Order of two Bloch levels at Z in a tetragonal lattice with space group P4/nmm

A particle in the infinite continuum has H = −∇² + V, with

V = −0.8 C₁ + 0.6 C₂
C₁ = cos z
C₂ = sin x sin z + sin y sin z

The coordinates are the phases bᵢ·r of the cell's reciprocal basis, so ∇² = ∂x² + ∂y² + 1.5∂z², with energies in units of ħ²b₁²/2m. Reciprocal vectors G = (h, j, l) have integer entries, and |G|² = h² + j² + 1.5l².

At Bloch vector k = (0, 0, 1/2), sector A is even under (x, y, z) → (−x + π, y, z) and (y, x, z), and odd under (x + π, y + π, −z). Sector B is even under (−x + π, y, z), (−x, −y, −z) and (−y + π, −x + π, z). Bound their lowest levels, E_A and E_B, and Δ = E_B − E_A.

Bounds are rounded outwards (lower ones down, upper ones up). Percentages and bounds on Δ come from the printed numbers.

Term by term V ≥ −(0.8×1 + 0.6×2) = −2, and subdividing the cell proves V ≥ v = −1.45.

Sector A has symmetrized waves of kinetic energy 0.375, 1.375, 2.375, …, of which eight are needed.

function | kinetic energy t | mean square
f₁ = sin(z/2) | 0.375 | 1/2
f₂ = sin x cos(z/2) + sin y cos(z/2) | 1.375 | 1/2
f₃ = sin x sin y sin(z/2) | 2.375 | 1/8
f₄ = sin(3z/2) | 3.375 | 1/2
f₅ = cos 2x sin(z/2) + cos 2y sin(z/2) | 4.375 | 1/2
f₆ = sin x cos(3z/2) + sin y cos(3z/2) | 4.375 | 1/2
f₇ = sin x sin y sin(3z/2) | 5.375 | 1/8
f₈ = cos 2x sin(3z/2) + cos 2y sin(3z/2) | 7.375 | 1/2

C₁f₁ = −(1/2) f₁ + (1/2) f₄
C₂f₁ = (1/2) f₂ − (1/2) f₆
Vf₁ = 0.4 f₁ + 0.3 f₂ − 0.4 f₄ − 0.3 f₆
C₁f₂ = (1/2) f₂ + (1/2) f₆
C₂f₂ = (1/2) f₁ + f₃ + (1/2) f₄ − (1/4) f₅ + f₇ − (1/4) f₈
Vf₂ = 0.3 f₁ − 0.4 f₂ + 0.6 f₃ + 0.3 f₄ − 0.15 f₅ − 0.4 f₆ + 0.6 f₇ − 0.15 f₈

So f₁ has energy θ = 0.375 + 0.4 = 0.775, and squared couplings (after normalization) w₂ = 0.3² = 0.09, w₄ = 0.4² = 0.16 and w₆ = 0.3² = 0.09. Orthogonal to f₁ and f₂, H ≥ t + v ≥ 2.375 − 1.45 = 0.925. So E = 0.325 is a lower bound if the Schur complement of H − E on f₁ and f₂ is nonnegative. Each other function lowers that by at most the product of its couplings over t + v − E, which leaves 1/2 × [[a, b], [b, c]], with
a = 0.45 − 0.16/1.6 − 0.09/2.6 ≥ 0.3153
c = 0.65 − 0.09/0.6 − 0.09/1.6 − 0.1825/2.6 − 0.09/3.6 − 0.0225/5.6 ≥ 0.3445
|b| = |0.3 + 0.12/1.6 − 0.12/2.6| ≤ 0.3289
As a > 0 and ac ≥ b², E_A ≥ 0.325. From above, f₁ + u f₂ has energy (0.775 + 0.6 u + 0.975 u²)/(1 + u²), and u = −0.72 gives E_A ≤ 0.559.

Sector B starts at t = 0.375, 1.375, 2.375, …, of which eight are needed.

function | t | mean square
g₁ = cos(z/2) | 0.375 | 1/2
g₂ = sin x sin(z/2) + sin y sin(z/2) | 1.375 | 1/2
g₃ = sin x sin y cos(z/2) | 2.375 | 1/8
g₄ = cos(3z/2) | 3.375 | 1/2
g₅ = cos 2x cos(z/2) + cos 2y cos(z/2) | 4.375 | 1/2
g₆ = sin x sin(3z/2) + sin y sin(3z/2) | 4.375 | 1/2
g₇ = sin x sin y cos(3z/2) | 5.375 | 1/8
g₈ = cos 2x cos(3z/2) + cos 2y cos(3z/2) | 7.375 | 1/2

C₁g₁ = (1/2) g₁ + (1/2) g₄
C₂g₁ = (1/2) g₂ + (1/2) g₆
Vg₁ = −0.4 g₁ + 0.3 g₂ − 0.4 g₄ + 0.3 g₆
C₁g₂ = −(1/2) g₂ + (1/2) g₆
C₂g₂ = (1/2) g₁ + g₃ − (1/2) g₄ − (1/4) g₅ − g₇ + (1/4) g₈
Vg₂ = 0.3 g₁ + 0.4 g₂ + 0.6 g₃ − 0.3 g₄ − 0.15 g₅ − 0.4 g₆ − 0.6 g₇ + 0.15 g₈

Here θ = 0.375 − 0.4 = −0.025, and w₂ = 0.3² = 0.09, w₄ = 0.4² = 0.16 and w₆ = 0.3² = 0.09. Keeping g₁ and g₂, with E = −0.176 below 2.375 − 1.45:
a = 0.151 − 0.16/2.101 − 0.09/3.101 ≥ 0.0458
c = 1.951 − 0.09/1.101 − 0.09/2.101 − 0.1825/3.101 − 0.09/4.101 − 0.0225/6.101 ≥ 1.7419
|b| = |0.3 − 0.12/2.101 + 0.12/3.101| ≤ 0.2816
As a > 0 and ac ≥ b², E_B ≥ −0.176. From above, g₁ + u g₂ has energy (−0.025 + 0.6 u + 1.775 u²)/(1 + u²), and u = −0.16 gives E_B ≤ −0.073.

So far −0.735 ≤ Δ ≤ −0.398, which already puts B lower. Now let P project on a sector's n functions of least kinetic energy, listed above or not. Ritz's upper bound ignores the rest. Schur's lower bound keeps the couplings to them, but lowers V to −1.45 among them. Aronszajn's lowers W = V + 1.45 ≥ 0 to WP(PWP)⁻¹PW, and also bounds the second level, which Temple's inequality needs.

sector | n | Ritz (upper) | Schur | Aronszajn | Temple | (upper − best lower)/splitting | time
A | 1 | 0.78 | −0.19 | −0.13 | no bound | 155% | 4 ms
A | 3 | 0.55 | 0.36 | 0.39 | −0.11 | 27% | 5 ms
A | 8 | 0.4477 | 0.4445 | 0.4447 | 0.4158 | 0.51% | 5 ms
A | 18 | 0.445155 | 0.445134 | 0.445134 | 0.444741 | 0.0036% | 5 ms
A | 40 | 0.44513629 | 0.44513627 | 0.44513627 | 0.44513606 | 3.4×10⁻⁶% | 8 ms
B | 1 | −0.02 | −0.40 | −0.34 | −1.49 | 55% | 4 ms
B | 3 | −0.074 | −0.177 | −0.167 | −0.257 | 16% | 5 ms
B | 8 | −0.13968 | −0.14029 | −0.14027 | −0.14298 | 0.10% | 5 ms
B | 18 | −0.140186 | −0.140203 | −0.140203 | −0.140314 | 0.0029% | 5 ms
B | 40 | −0.14020083 | −0.14020084 | −0.14020084 | −0.14020086 | 1.7×10⁻⁶% | 8 ms

Hence −0.58533713 ≤ Δ ≤ −0.58533710, and B is lower. Among all the levels at this k (uncertified), E_A is band 2 and E_B is band 1.

First-order perturbation theory gives Δ = −0.8. Second order gives 0.775 − 0.09/1 − 0.16/3 − 0.09/4 ≈ 0.609 for A, which is provably too high, by about 28% of |Δ|. For B it gives −0.025 − 0.09/1 − 0.16/3 − 0.09/4 ≈ −0.191, which is provably too low, by about 8.7% of |Δ|.

Against E_B ≈ −0.1402008, at n = 8 the Ritz value, −0.1396865, is 0.0005143 too high and the Schur bound, −0.1402881, is 0.0000873 too low. The omitted part of the state has mean kinetic energy 10 and mean potential −0.02 (uncertified), where the bound assumes −1.45. Giving every omitted function the least of their kinetic energies, 7.375, makes the Schur bound −0.1405621, which multiplies its error by 4.1. Using the floor −2 instead makes the Schur bound −0.1403296, which multiplies its error by 1.5.